Stretching zero-point energy of 2-chloropropene

Consider the 8 bonds of 2-chloropropene (SMILES C=C(C)Cl), leaving out all other motion: 1 is C–Cl (1.764 Å, a = 1.72 Å⁻¹); 2 is C–C (1.335 Å, a = 1.85 Å⁻¹); 3 is C–C (1.498 Å, a = 1.76 Å⁻¹); 4 is C–H (1.091 Å, a = 1.91 Å⁻¹); 5 is C–H (1.093 Å, a = 1.92 Å⁻¹); 6 is C–H (1.100 Å, a = 1.93 Å⁻¹); 7 and 8 are C–H (1.102 Å, a = 1.94 Å⁻¹). With Δrᵢ a bond's extension and aᵢ its Morse parameter, let xᵢ = aᵢΔrᵢ ∈ ℝ, pᵢ = −i∂/∂xᵢ and yᵢ = 1 − exp(−xᵢ). Wilson's kinetic matrix and B3LYP/def2-SVP force constants, rounded and without couplings under 0.4%, give symmetric matrices g and f. In cm⁻¹, H = p·gp + y·fy, with

p·gp = 5.58p₁² + 9.62p₂² + 8.7p₃² + 66.1p₄² + 66.8p₅² + 67.5p₆² + 68.2(p₇² + p₈²) − 4.4p₁p₂ − 3.4(p₁p₃ + p₃p₆ + p₃p₇ + p₃p₈ + p₆p₇ + p₆p₈) − 5.5p₂p₃ − 5.2p₂p₄ − 5p₂p₅ − 4.9p₄p₅ − 3.1p₇p₈,
y·fy = 29200y₁² + 72300y₂² + 39700y₃² + 39300y₄² + 38400y₅² + 36200y₆² + 35100(y₇² + y₈²) + 7200y₁y₂ + 4500y₁y₃ + 3900y₂y₃ + 500y₂y₄ + 600y₂y₅ + 590y₃y₆ + 1400(y₃y₇ + y₃y₈) + 460y₇y₈.

Bound its lowest eigenvalue E. All claims are about this model, not about experiment.

Bounds, including any figure marked "at least", are rounded outwards (lower ones down, upper ones up); within lower bounds, ε and d·η/2 are rounded up, and the bonds' energies down. The percentages below come from the printed numbers.

Uncoupled, each bond would be a Morse oscillator with energy √(gᵢᵢfᵢᵢ) − gᵢᵢ/4, in all 402.258 + 831.577 + 585.524 + 1595.222 + 1584.899 + 1546.295 + 2·1530.147 = 9606.069. Since |2gᵢⱼpᵢpⱼ| ≤ ε(gᵢᵢpᵢ² + gⱼⱼpⱼ²) for ε = |gᵢⱼ|/√(gᵢᵢgⱼⱼ), and likewise for f, paying for the cross terms leaves the shares (0.455, 0.195, 0.244, 0.859, 0.864, 0.877, 0.881, 0.881) of the gᵢᵢ and (0.854, 0.873, 0.85, 0.995, 0.994, 0.992, 0.974, 0.974) of the fᵢᵢ. So E ≥ 250.98 + 343.62 + 267.11 + 1475.86 + 1469.81 + 1443.21 + 2·1418.2 = 8086.99, and with one quantum in bond 1 the next level is at least 8585.15.

Completing a square with any vector field F(x) gives p·gp ≥ div F − F·g⁻¹F. Take F = N(y − η) for a matrix N with diagonal d, so that div F = Σdᵢ(1 − yᵢ), and put η = f⁻¹d/2. What remains is a quadratic form, and

E ≥ tr N − d·η/2 whenever f − Nᵀg⁻¹N ⪰ 0.

For N = diag(232.7, 478.8, 316.9, 1500.3, 1494.4, 1475, 1470, 1470) that matrix has the pivots 16800, 38700, 22600, 3950, 2310, 3130, 1950, 6.81, and E ≥ 8438.1 − 75.88. The choice N = √(gf) makes the matrix vanish. Its trace is half the sum of the harmonic frequencies 684.7, 1118.5, 1691.2, 3034.4, 3119.1, 3159.8, 3162.8, 3273.1, which before their rounding is at least 9621.82. It has d = (378.69, 812.87, 564.37, 1610.30, 1600.22, 1562.53, 1546.42, 1546.42) and η = (0.00543, 0.00504, 0.00562, 0.0205, 0.0208, 0.0215, 0.0218, 0.0218), whose unrounded values give d·η/2 ≤ 88.28.

From above, take the product of exp(−bᵢ(1 − mᵢ)xᵢ + bᵢyᵢ), with b = (72.34, 86.69, 67.55, 24.38, 23.98, 23.16, 22.69, 22.69) and means ⟨y⟩ = m = (0.00582, 0.00516, 0.00589, 0.0205, 0.0208, 0.0215, 0.0218, 0.0218). Its energy is 4759.67 (kinetic) + 4759.04 (variances) + 88.78 (m·fm). Ritz's method multiplies it by polynomials in y. Each distance below is to the best opposite bound, 9533.54 or 9533.81, relative to the anharmonic correction 88.28.

method | bound | distance | time
N diagonal | ≥ 8362.22 | 1330% | 50 ms
N on bonds that meet (32 entries) | ≥ 9528.2 | 6.4% | 60 ms
N full (64 entries) | ≥ 9533.54 | 0.31% | 40 ms
degree 0 (1 function) | ≤ 9607.5 | 84% | 50 ms
degree 2 (45 functions) | ≤ 9539.2 | 6.4% | 60 ms
degree 4 (495 functions) | ≤ 9534.22 | 0.77% | 100 ms
degree 6 (3003 functions) | ≤ 9533.81 | 0.31% | 300 ms

Temple's inequality cannot start, since 8585.15 is 949 below the trial energy. So 9533.54 ≤ E ≤ 9533.81 for 2-chloropropene, and the uncoupled value is too high by at least 72.

Forcing some entries of N to zero, and maximizing its trace again, shows what the 5 kinds of pair with the largest |NᵢⱼNⱼᵢ| are worth; the loss is the fall in the lower bound. Couplings are relative to the geometric mean of the diagonal, and the correlation of the y's is the Ritz state's.

pairs | bonds | in g | in f | correlation | loss
(2,3) | C–C, C–C | −0.301 | 0.036 | −0.172 | 200
(1,2) | C–Cl, C–C | −0.300 | 0.078 | −0.191 | 150
(1,3) | C–Cl, C–C | −0.244 | 0.066 | −0.176 | 110
(2,4) | C–C, C–H | −0.103 | 0.005 | −0.052 | 87
(2,5) | C–C, C–H | −0.099 | 0.006 | −0.051 | 81

For other masses, recalculate the full N, and the Ritz value at degree 6 with b and m adapted to the new g. A deuteron on bond 4 makes g₄₄ = 35.61 and 9109.63 ≤ E ≤ 9109.91. A deuteron on bond 5 makes g₅₅ = 35.99 and 9112.65 ≤ E ≤ 9112.92. A deuteron on bond 6 makes g₆₆ = 36.37 and 9124.30 ≤ E ≤ 9124.57. A deuteron on bond 7 makes g₇₇ = 36.75 and 9128.54 ≤ E ≤ 9128.80. In this model deuterium therefore prefers bond 4 (C–H), by at least 2.7 cm⁻¹.

Gaps and ratios use the printed bounds unless stated. Intermediate decimals and uncertified values are each rounded from full precision. The final lower bound is that of the full N, kept to eight decimals.